Proving Temple's hypothesis for ¹A₁, ³B₂ and ¹B₂ in He₃⁴⁺ beside a charge −1 (square, R = 1.25 bohr)

Two electrons move in the continuum around fixed point charges: He(1), He(2), He(3) and X go round a square of side R, where R = 1.25. In atomic units Ĥ = h₁ + h₂ + 1/r₁₂, with h = −∇²/2 − 2/r_He(1) − 2/r_He(2) − 2/r_He(3) + 1/r_X. Energies omit the Coulomb energy among the centres, −2·2/1.25 + 2·4/1.25 − 2/1.768 + 4/1.768 ≈ 4.331. The point group is C2v, with He(1) at (0, 0.88, −0.13), He(2) at (0, 0, 0.76), He(3) at (0, −0.88, −0.13) and X at (0, 0, −1.01). In each of the sectors ¹A₁ (totally symmetric), ³B₂ (transforming like y) and ¹B₂, the levels are E₀ ≤ E₁ ≤ …, with each multiplet counted once. How much repulsion must a bound on E₁ keep for Temple's inequality to bound E₀?

Bounds are rounded outwards (lower ones and ρ down, upper ones up). Gaps and widths come from the printed numbers, and the gaps are rounded up.

For a normalized ψ of K symmetrized correlated Gaussians, λ = ⟨Ĥ⟩ is an upper bound and r = (Ĥ − λ)ψ is the residual. If λ < ρ ≤ E₁, then (Ĥ − E₀)(Ĥ − ρ) ≥ 0, which gives Temple's E₀ ≥ λ − ‖r‖²/(ρ − λ). Even with half its kinetic energy, h is certified to stay above −7.4. So with T the electrons' kinetic energy and any s > 0, Ĥ + c ≥ (T + s)/2 for c = 14.8 + s/2. Dividing the product by Ĥ + c discounts the residual's short wavelengths, and gives the weighted bound E₀ ≥ λ − μ(ρ + c)/(ρ − λ) for a certified μ ≥ 2⟨r|(T + s)⁻¹|r⟩. Both norms are rounded up far enough to cover the rounding of λ.

The states of h below −0.96 are counted by the eigenvalues above 1 of its Birman–Schwinger kernel. Expanding that in 1540 Sturmians, with a bound on the rest, shows that eigenvalue number 15 is at most 0.961, so there are only 14: 7×a₁ + 3×b₂ + 3×b₁ + a₂. Gaussian orbitals |i⟩ approximate those, and 2×b₂ + 4×a₁ + a₂ + 2×b₁ more, marked °, allow for correlation. Bounds on their residuals prove h ≥ Σ eᵢ|i⟩⟨i| − 0.96(1 − P), where P projects on all 23. These are the main ones used below, with their radius about the centre of |charge|, their mean inverse distance from each kind of centre (which shows where they sit) and their e:

orbital | √⟨r²⟩ | ⟨1/r_He(1)⟩ | ⟨1/r_He(2)⟩ | ⟨1/r_X⟩ | e
1a₁ | 0.961 | 1.04 | 1.76 | 0.67 | −4.898
1b₂ | 1.19 | 1.38 | 0.82 | 0.71 | −3.638
2a₁ | 1.23 | 1.10 | 1.38 | 0.71 | −3.158
3a₁ | 2.1 | 0.57 | 0.75 | 0.45 | −1.936
2b₂ | 2.2 | 0.63 | 0.65 | 0.45 | −1.625
3b₂ | 2.7 | 0.51 | 0.46 | 0.43 | −1.357
5a₁ | 2.9 | 0.44 | 0.51 | 0.39 | −1.280
5b₂° | 2.0 | 0.86 | 0.87 | 0.56 | −0.466
10a₁° | 2.1 | 0.85 | 1.24 | 0.60 | −0.356

Without repulsion a configuration has its bare energy, the sum of its e. A state with an electron outside P is only known to lie above −4.898 − 0.96 = −5.858, a ceiling on every bound from these orbitals. Bazley's projection restores part of the repulsion: by Cauchy–Schwarz, 1/r₁₂ is at least the operator that is (Q r₁₂ Q)⁻¹ on a set Q of configurations and 0 elsewhere, so that replacement lowers every level. A bound is set either by an eigenvalue of the matrix inside Q or by something left outside. Q starts from the lowest two configurations. Each later step adds the lowest one outside if that holds the bound down, and otherwise the one that gains most at that step. The first few give a certificate: with their bare energies D on a diagonal and a rounded matrix M ≥ Q r₁₂ Q, completing squares in D + M⁻¹ − x leaves as many negative ones as there are eigenvalues below x. That is done with the exact M⁻¹ and shown rounded, without terms under 0.0005, and rounding M and x can leave it a little below the table's row for the same configurations. The conclusions use each table's last row, and not these short certificates. Each table also shows how far below λ the two bounds on E₀ fall with that ρ, rounded up.

¹A₁ has 11·12/2 (a₁⊗a₁) + 5·6/2 (b₂⊗b₂) + 5·6/2 (b₁⊗b₁) + 2·3/2 (a₂⊗a₂) = 99 configurations. With K = 256 (51 s), λ = −8.7197236, ‖r‖² = 0.119, s = 2, c = 15.8 and μ = 7.08×10⁻⁶.

added to Q | its bare energy | ρ set by | ρ | ρ − λ | Temple gap | weighted gap
nothing |  | 1a₁ 2a₁ | −8.056 | 0.6637236 | 0.180 | 0.0000827
(1a₁)² | −4.898 − 4.898 = −9.796 | 1a₁ 2a₁ | −8.056 | 0.6637236 | 0.180 | 0.0000827
1a₁ 2a₁ | −4.898 − 3.158 = −8.056 | (1b₂)² | −7.276 | 1.4437236 | 0.0825 | 0.0000419
(1b₂)² | −3.638 − 3.638 = −7.276 | Q's matrix | −7.190 | 1.5297236 | 0.0778 | 0.0000399
1a₁ 5a₁ | −4.898 − 1.280 = −6.178 | Q's matrix | −7.175 | 1.5447236 | 0.0771 | 0.0000396
1a₁ 10a₁° | −4.898 − 0.356 = −5.254 | Q's matrix | −7.153 | 1.5667236 | 0.0760 | 0.0000391
(2a₁)² | −3.158 − 3.158 = −6.316 | Q's matrix | −7.146 | 1.5737236 | 0.0757 | 0.0000390
all 99 |  | Q's matrix | −7.083 | 1.6367236 | 0.0728 | 0.0000378

Dropping the repulsion already gives ρ > λ. For the first three, with x = −7.191:

rows of M | rows of M⁻¹, to four decimals | diagonal of D + M⁻¹ − x
1.118  −0.189  0.227 | 0.9379  0.1170  −0.1167 | −1.6671
−0.189  1.197  −0.319 | 0.1170  0.9000  0.1731 | 0.0350
0.227  −0.319  1.505 | −0.1167  0.1731  0.7187 | 0.6337

The quadratic form is about −1.667(v₁ − 0.070v₂ + 0.070v₃)² + 0.642(v₃ + 0.257v₂)² + 0.0009v₂². Outside Q nothing is below 1a₁ 3a₁ at −6.834, so E₁ ≥ −7.191, against the table's −7.190.

³B₂ has 11·5 (a₁⊗b₂) + 5·2 (b₁⊗a₂) = 65 configurations. With K = 256 (61 s), λ = −7.8602199, ‖r‖² = 0.125, s = 5, c = 17.3 and μ = 6.64×10⁻⁶.

added to Q | its bare energy | ρ set by | ρ | ρ − λ | Temple gap | weighted gap
nothing |  | 1b₂ 2a₁ | −6.796 | 1.0642199 | 0.118 | 0.0000656
1a₁ 1b₂ | −4.898 − 3.638 = −8.536 | 1b₂ 2a₁ | −6.796 | 1.0642199 | 0.118 | 0.0000656
1b₂ 2a₁ | −3.638 − 3.158 = −6.796 | 1a₁ 2b₂ | −6.523 | 1.3372199 | 0.0935 | 0.0000536
1a₁ 2b₂ | −4.898 − 1.625 = −6.523 | 1a₁ 3b₂ | −6.255 | 1.6052199 | 0.0779 | 0.0000457
1a₁ 3b₂ | −4.898 − 1.357 = −6.255 | Q's matrix | −6.234 | 1.6262199 | 0.0769 | 0.0000452
2a₁ 3b₂ | −3.158 − 1.357 = −4.515 | Q's matrix | −6.226 | 1.6342199 | 0.0765 | 0.0000450
2a₁ 5b₂° | −3.158 − 0.466 = −3.624 | Q's matrix | −6.213 | 1.6472199 | 0.0759 | 0.0000447
all 65 |  | Q's matrix | −6.188 | 1.6722199 | 0.0748 | 0.0000442

Dropping the repulsion already gives ρ > λ. For the first three, with x = −6.235:

rows of M | rows of M⁻¹, to four decimals | diagonal of D + M⁻¹ − x
1.638  −0.190  −0.060 | 0.6187  0.0651  0.0187 | −1.6823
−0.190  1.810  −0.016 | 0.0651  0.5594  0.0063 | −0.0016
−0.060  −0.016  2.041 | 0.0187  0.0063  0.4906 | 0.2026

The quadratic form is about −1.682(v₁ − 0.039v₂ − 0.011v₃)² + 0.203(v₃ + 0.035v₂)² + 0.0007v₂². Outside Q nothing is below 1a₁ 3b₂ at −6.255, so E₁ ≥ −6.255.

¹B₂ has 11·5 (a₁⊗b₂) + 5·2 (b₁⊗a₂) = 65 configurations. With K = 256 (53 s), λ = −7.5323742, ‖r‖² = 0.146, s = 5, c = 17.3 and μ = 9.37×10⁻⁶.

added to Q | its bare energy | ρ set by | ρ | ρ − λ | Temple gap | weighted gap
nothing |  | 1b₂ 2a₁ | −6.796 | 0.7363742 | 0.199 | 0.0001337
1a₁ 1b₂ | −4.898 − 3.638 = −8.536 | 1b₂ 2a₁ | −6.796 | 0.7363742 | 0.199 | 0.0001337
1b₂ 2a₁ | −3.638 − 3.158 = −6.796 | 1a₁ 2b₂ | −6.523 | 1.0093742 | 0.145 | 0.0001001
1a₁ 2b₂ | −4.898 − 1.625 = −6.523 | 1a₁ 3b₂ | −6.255 | 1.2773742 | 0.115 | 0.0000811
1a₁ 3b₂ | −4.898 − 1.357 = −6.255 | Q's matrix | −6.088 | 1.4443742 | 0.102 | 0.0000728
2a₁ 2b₂ | −3.158 − 1.625 = −4.783 | Q's matrix | −6.079 | 1.4533742 | 0.101 | 0.0000724
1b₂ 3a₁ | −3.638 − 1.936 = −5.574 | Q's matrix | −6.075 | 1.4573742 | 0.101 | 0.0000722
all 65 |  | Q's matrix | −6.049 | 1.4833742 | 0.0985 | 0.0000711

Dropping the repulsion already gives ρ > λ. For the first three, with x = −6.087:

rows of M | rows of M⁻¹, to four decimals | diagonal of D + M⁻¹ − x
1.184  −0.260  −0.009 | 0.8836  0.1770  0.0230 | −1.5654
−0.260  1.326  −0.216 | 0.1770  0.8030  0.0871 | 0.0940
−0.009  −0.216  2.009 | 0.0230  0.0871  0.5072 | 0.0712

The quadratic form is about −1.565(v₁ − 0.113v₂ − 0.015v₃)² + 0.114(v₂ + 0.787v₃)² + 0.0010v₃². Outside Q nothing is below 1a₁ 3b₂ at −6.255, so E₁ ≥ −6.255.

Below, E₀ is enclosed by λ and the smallest gap. Separate Ritz calculations bound E₁ from above. The width of E₀'s enclosure is given relative to the ionization energy (the ion's ground energy, from a separate trial function, less this level's upper bound: −4.896 + 8.719 = 3.823 for ¹A₁, −4.896 + 7.860 = 2.964 for ³B₂, −4.896 + 7.532 = 2.636 for ¹B₂).

sector | leading configurations of E₀ → E₁ (uncertified) | E₀ | width | E₁ | E₁ − E₀
¹A₁ | (1a₁)² (96%) → 1a₁ 2a₁ (84%) | [−8.7197614, −8.7197236] | 0.00099% | [−7.083, −7.022] | [1.636, 1.698]
³B₂ | 1a₁ 1b₂ (99%) → 1b₂ 2a₁ (98%) | [−7.8602641, −7.8602199] | 0.0015% | [−6.188, −6.173] | [1.672, 1.688]
¹B₂ | 1a₁ 1b₂ (96%) → 1a₁ 2b₂ (69%) | [−7.5324453, −7.5323742] | 0.0027% | [−6.049, −6.018] | [1.483, 1.515]

The second Ritz value of ψ's Gaussians, −7.016 in ¹A₁ and −5.953 in ¹B₂, is above E₁ and would be a false ρ. The lowest triplet is ³B₂, as the same methods give ³A₁ ≥ −7.350, ³B₁ ≥ −6.539 and ³A₂ ≥ −5.861.